Density-matrix bounds for the phosphinomethyl radical (H₂CPH₂) as it twists about C–P, (5e, 5o)

The model geometry is Cs, with these bond lengths in Å: C–P 1.78; C–H1, C–H2 1.09; P–H3, P–H4 1.42. Angles: H1–C–P 120°, H3–P–C 100°. Dihedrals: H1–C–P–H3 52°, H2–C–P–H3 −149°. From there the two halves turn rigidly about C–P, until the dihedral H1–C–P–H3 is θ = 0°, 30°, 60°, 90°, 120°, 150° and 180°. At each point H is the Coulomb Hamiltonian of 5 electrons in the 5 natural orbitals of a doublet CASSCF/cc-pVDZ solution, with 10 inner orbitals kept full. This finite model is defined by its integrals in double precision, and its lower bounds say nothing about the continuum.

Orbitals at 60° (main atomic weights):
1: σ(C–P); P 3p 42%, C 2p 30%
2: σ(P–H4); P 3p 43%, H4 1s 41%
3: C 2p
4: σ*(P–H4); H4 1s 42%, P 3p 34%
5: σ*(C–P); P 3p 49%, C 2p 22%

E(θ) is H's lowest doublet eigenvalue, in millihartree (mEh) from −380.875 hartree. The correlation energy will mean its depth below Φ, the high-spin determinant of these orbitals with most weight in that state. How do the lower bounds hold up along this path, and what do they prove about its shape?

Energy bounds are rounded outwards (lower ones down, upper ones up). The gaps and percentages that follow come from the printed numbers, and are rounded up where marked ≤.

⟨H⟩ is linear in the one- and two-electron density matrices (the moments), so its minimum under conditions that every state obeys is a lower bound, here certified in interval arithmetic. The minimizing moments are called the optimum. With annihilators a, occupations n = a†a and their total N, ⟨B†B⟩ ≥ 0 for any linear combination B of monomials aa (D), a†a† (Q) or a†a (G). For aaa (T1) or a†aa (T2), the three-electron terms cancel in ⟨B†B + BB†⟩ ≥ 0. With S_z = S = 1/2, the sum rules are ⟨X(N↑ − 3)⟩ = ⟨X(N↓ − 2)⟩ = ⟨XS₊⟩ = 0 for X = 1 or a†a.

Full CI gives the trial state Ψ, which is numerically exact, so the gaps below are the lower bounds' own slack.
θ | natural occupations | weight of Φ | correlation energy | E ≤
0° | 1.98 1.98 1.00 0.02 0.02 | 0.98 | 31.3 | −28.868
30° | 1.98 1.98 1.00 0.02 0.02 | 0.98 | 30.7 | −29.768
60° | 1.98 1.98 1.00 0.02 0.02 | 0.98 | 29.3 | −29.091
90° | 1.98 1.98 1.00 0.02 0.02 | 0.98 | 28.7 | −27.517
120° | 1.98 1.98 1.00 0.02 0.02 | 0.98 | 29.1 | −26.563
150° | 1.98 1.98 1.00 0.02 0.02 | 0.98 | 30.3 | −27.576
180° | 1.98 1.98 1.00 0.02 0.02 | 0.98 | 31.4 | −28.978

Lower bounds, with each gap as a share of the correlation energy:
θ | DQ | DQG | DQG+T1 | DQG+T1+T2
0° | −60.0 (99.5%) | −30.213 (4.3%) | −28.928 (0.19%) | −28.871 (0.0096%)
30° | −57.2 (89%) | −31.013 (4.1%) | −29.817 (0.16%) | −29.770 (≤ 0.0066%)
60° | −46.70 (60%) | −30.012 (3.1%) | −29.115 (0.082%) | −29.092 (≤ 0.0035%)
90° | −40.28 (44%) | −28.255 (2.6%) | −27.528 (0.038%) | −27.518 (≤ 0.0035%)
120° | −42.47 (55%) | −27.388 (2.8%) | −26.583 (0.069%) | −26.565 (≤ 0.0069%)
150° | −52.4 (82%) | −28.707 (3.7%) | −27.618 (0.14%) | −27.578 (≤ 0.0067%)
180° | −60.0 (99%) | −30.311 (4.2%) | −29.040 (0.20%) | −28.981 (0.0096%)
mean seconds | 0.09 | 0.2 | 0.3 | 1.7

Next is the DQG optimum, uncertified. An eigenvalue is the least value of a condition's mean square over B with coefficients of norm 1 (– if above −10⁻⁵).
θ | DQG gap | largest difference from Ψ's occupations | T1 eigenvalue | T2 eigenvalue | gap closed by T1
0° | 1.345 | 0.0020 | −0.0020 | −0.0031 | 96%
30° | 1.245 | 0.0019 | −0.0019 | −0.0030 | 96%
60° | 0.921 | 0.0016 | −0.0015 | −0.0024 | 97%
90° | 0.738 | 0.0014 | −0.0013 | −0.0023 | 99%
120° | 0.825 | 0.0015 | −0.0014 | −0.0023 | 98%
150° | 1.131 | 0.0017 | −0.0017 | −0.0026 | 96%
180° | 1.333 | 0.0019 | −0.0019 | −0.0028 | 95%

At 0°, where the DQG gap is largest in mEh, Ψ has the leading weights |22100⟩ 0.976, |20120⟩ 0.0051, |02102⟩ 0.0030 (digits are occupations of that point's natural orbitals, in order). The DQG optimum violates T1, for example on orbitals 1 [σ(C–P)], 2 [σ(P–H4)], 4 [σ*(P–H4)] and 5 [σ*(C–P)]. Take B₁ = a₄↑a₁↓a₁↑, B₂ = a₄↑a₂↓a₂↑ and B₃ = a₅↑a₂↓a₁↑ (braces are anticommutators).
rounded mean of | Ψ | DQG
{B₁†, B₁} = n₁↑n₁↓n₄↑ + (1−n₁↑)(1−n₁↓)(1−n₄↑) = 1 − n₁↑ − n₁↓ − n₄↑ + n₁↑n₁↓ + n₁↑n₄↑ + n₁↓n₄↑ | 0.01135 | 0.00973
{B₂†, B₂} = n₂↑n₂↓n₄↑ + (1−n₂↑)(1−n₂↓)(1−n₄↑) | 0.00431 | 0.00482
{B₃†, B₃} = n₁↑n₂↓n₅↑ + (1−n₁↑)(1−n₂↓)(1−n₅↑) | 0.00345 | 0.00225
{B₁†, B₂} = [n₄↑ + (1−n₄↑)]a†₁↑a†₁↓a₂↓a₂↑ = a†₁↑a†₁↓a₂↓a₂↑ | 0.00298 | 0.00379
{B₁†, B₃} = [n₁↑ + (1−n₁↑)]a†₁↓a†₄↑a₅↑a₂↓ = a†₁↓a†₄↑a₅↑a₂↓ | −0.00022 | 0.00112
{B₂†, B₃} = [n₂↓ + (1−n₂↓)]a†₂↑a†₄↑a₅↑a₁↑ = a†₂↑a†₄↑a₅↑a₁↑ | −0.00262 | −0.00285
For B = B₁ − 2B₂ − 2B₃, the last column gives ⟨B†B + BB†⟩ = 0.00973 + 4×0.00482 + 4×0.00225 − 4×0.00379 − 4×0.00112 − 8×0.00285 = −0.00443, against 0.01039 in Ψ. Alone, this 3×3 block gives E ≥ −30.165, closing 3.6% of the gap.

That optimum also violates T2, for example on orbitals 1 [σ(C–P)], 2 [σ(P–H4)], 3 [C 2p], 4 [σ*(P–H4)] and 5 [σ*(C–P)]. Take B₁ = a†₁↑a₅↓a₃↓, B₂ = a†₂↑a₄↓a₃↓, B₃ = a†₄↑a₃↓a₂↓ and B₄ = a†₅↑a₃↓a₁↓.
rounded mean of | Ψ | DQG
{B₁†, B₁} = (1−n₁↑)n₃↓n₅↓ + n₁↑(1−n₃↓)(1−n₅↓) = n₁↑ − n₁↑n₃↓ − n₁↑n₅↓ + n₃↓n₅↓ | 0.98416 | 0.98297
{B₂†, B₂} = (1−n₂↑)n₃↓n₄↓ + n₂↑(1−n₃↓)(1−n₄↓) | 0.98242 | 0.98293
{B₃†, B₃} = n₂↓n₃↓(1−n₄↑) + (1−n₂↓)(1−n₃↓)n₄↑ | 0.00826 | 0.00755
{B₄†, B₄} = n₁↓n₃↓(1−n₅↑) + (1−n₁↓)(1−n₃↓)n₅↑ | 0.00636 | 0.00645
{B₁†, B₂} = −[n₃↓ + (1−n₃↓)]a†₂↑a†₅↓a₄↓a₁↑ = −a†₂↑a†₅↓a₄↓a₁↑ | 0.00088 | 0.00014
{B₁†, B₃} = [n₃↓ + (1−n₃↓)]a†₄↑a†₅↓a₂↓a₁↑ = a†₄↑a†₅↓a₂↓a₁↑ | −0.01747 | −0.01215
{B₁†, B₄} = [n₃↓ + (1−n₃↓)]a†₅↑a†₅↓a₁↓a₁↑ = a†₅↑a†₅↓a₁↓a₁↑ | −0.05507 | −0.05621
{B₂†, B₃} = [n₃↓ + (1−n₃↓)]a†₄↑a†₄↓a₂↓a₂↑ = a†₄↑a†₄↓a₂↓a₂↑ | −0.07118 | −0.07140
{B₂†, B₄} = [n₃↓ + (1−n₃↓)]a†₄↓a†₅↑a₂↑a₁↓ = a†₄↓a†₅↑a₂↑a₁↓ | −0.01648 | −0.01419
{B₃†, B₄} = −[n₃↓ + (1−n₃↓)]a†₂↓a†₅↑a₄↑a₁↓ = −a†₂↓a†₅↑a₄↑a₁↓ | 0.00022 | −0.00112
For B = 2B₁ + 3B₂ + 31B₃ + 27B₄, the last column gives ⟨B†B + BB†⟩ = 4×0.98297 + 9×0.98293 + 961×0.00755 + 729×0.00645 + 12×0.00014 − 124×0.01215 − 108×0.05621 − 186×0.07140 − 162×0.01419 − 1674×0.00112 = −0.29381, against 1.70848 in Ψ. Alone, this 4×4 block gives E ≥ −30.211, closing 0.1% of the gap.

At 60°, Ψ has the leading weights |22100⟩ 0.979, |20120⟩ 0.0058, |02102⟩ 0.0030. The DQG optimum violates T1, for example on orbitals 1 [σ(C–P)], 2 [σ(P–H4)], 4 [σ*(P–H4)] and 5 [σ*(C–P)]. Take B₁ = a₅↓a₅↑a₁↑ and B₂ = a₅↓a₄↑a₂↑.
rounded mean of | Ψ | DQG
{B₁†, B₁} = n₁↑n₅↑n₅↓ + (1−n₁↑)(1−n₅↑)(1−n₅↓) = 1 − n₁↑ − n₅↑ − n₅↓ + n₁↑n₅↑ + n₁↑n₅↓ + n₅↑n₅↓ | 0.0041 | 0.0050
{B₂†, B₂} = n₂↑n₄↑n₅↓ + (1−n₂↑)(1−n₄↑)(1−n₅↓) | 0.0018 | 0.0010
{B₁†, B₂} = [n₅↓ + (1−n₅↓)]a†₁↑a†₅↑a₄↑a₂↑ = a†₁↑a†₅↑a₄↑a₂↑ | −0.0026 | −0.0028
In the last column the cross term's size exceeds the Cauchy–Schwarz limit √(0.0050×0.0010) = 0.0022. For B = B₁ + 2B₂, ⟨B†B + BB†⟩ = 0.0050 + 4×0.0010 − 4×0.0028 = −0.0022, against 0.0009 in Ψ. Alone, this 2×2 block gives E ≥ −29.974, closing 4.1% of the gap.

That optimum also violates T2, for example on orbitals 1 [σ(C–P)], 2 [σ(P–H4)], 4 [σ*(P–H4)] and 5 [σ*(C–P)]. Take B₁ = a†₅↑a₄↓a₂↑ and B₂ = a†₄↑a₄↓a₁↑.
rounded mean of | Ψ | DQG
{B₁†, B₁} = n₂↑n₄↓(1−n₅↑) + (1−n₂↑)(1−n₄↓)n₅↑ = n₅↑ + n₂↑n₄↓ − n₂↑n₅↑ − n₄↓n₅↑ | 0.0045 | 0.0048
{B₂†, B₂} = n₁↑(1−n₄↑)n₄↓ + (1−n₁↑)n₄↑(1−n₄↓) | 0.0019 | 0.0011
{B₁†, B₂} = −[n₄↓ + (1−n₄↓)]a†₂↑a†₄↑a₅↑a₁↑ = −a†₂↑a†₄↑a₅↑a₁↑ | 0.0026 | 0.0028
In the last column the cross term's size exceeds the Cauchy–Schwarz limit √(0.0048×0.0011) = 0.0023. For B = B₁ − 2B₂, ⟨B†B + BB†⟩ = 0.0048 + 4×0.0011 − 4×0.0028 = −0.0020, against 0.0017 in Ψ. Alone, this 2×2 block gives E ≥ −30.006, closing 0.7% of the gap.

At 120°, Ψ has the leading weights |22100⟩ 0.979, |20120⟩ 0.0060, |02102⟩ 0.0033. The DQG optimum violates T1, for example on orbitals 1 [σ(C–P)], 2 [σ(P–H4)] and 4 [σ*(P–H4)]. Take B₁ = a₄↑a₁↓a₁↑ and B₂ = a₄↑a₂↓a₁↑.
rounded mean of | Ψ | DQG
{B₁†, B₁} = n₁↑n₁↓n₄↑ + (1−n₁↑)(1−n₁↓)(1−n₄↑) = 1 − n₁↑ − n₁↓ − n₄↑ + n₁↑n₁↓ + n₁↑n₄↑ + n₁↓n₄↑ | 0.0106 | 0.0093
{B₂†, B₂} = n₁↑n₂↓n₄↑ + (1−n₁↑)(1−n₂↓)(1−n₄↑) | 0.0027 | 0.0016
{B₁†, B₂} = [n₁↑n₄↑ − (1−n₁↑)(1−n₄↑)]a†₁↓a₂↓ = −(1 − n₁↑ − n₄↑)a†₁↓a₂↓ | 0.0049 | 0.0044
In the last column the cross term's size exceeds the Cauchy–Schwarz limit √(0.0093×0.0016) = 0.0039. For B = B₁ − 2B₂, ⟨B†B + BB†⟩ = 0.0093 + 4×0.0016 − 4×0.0044 = −0.0019, against 0.0018 in Ψ. Alone, this 2×2 block, the better of two tried, gives E ≥ −27.382, closing 0.7% of the gap.

One point's lower bound and another's upper bound enclose E(120°) − E(30°), which the trial energies put at 3.205.
conditions | at least | at most | width over that
DQG | −27.388 − (−29.768) = 2.38 | −26.563 − (−31.013) = 4.45 | 65%
DQG+T1 | −26.583 − (−29.768) = 3.185 | −26.563 − (−29.817) = 3.254 | 2.2%
DQG+T1+T2 | −26.565 − (−29.768) = 3.203 | −26.563 − (−29.770) = 3.207 | 0.12%
DQG+T1 proves that 30° is the lowest of these points in this orbital space, whereas DQG cannot rule out 0°, 60° or 180°.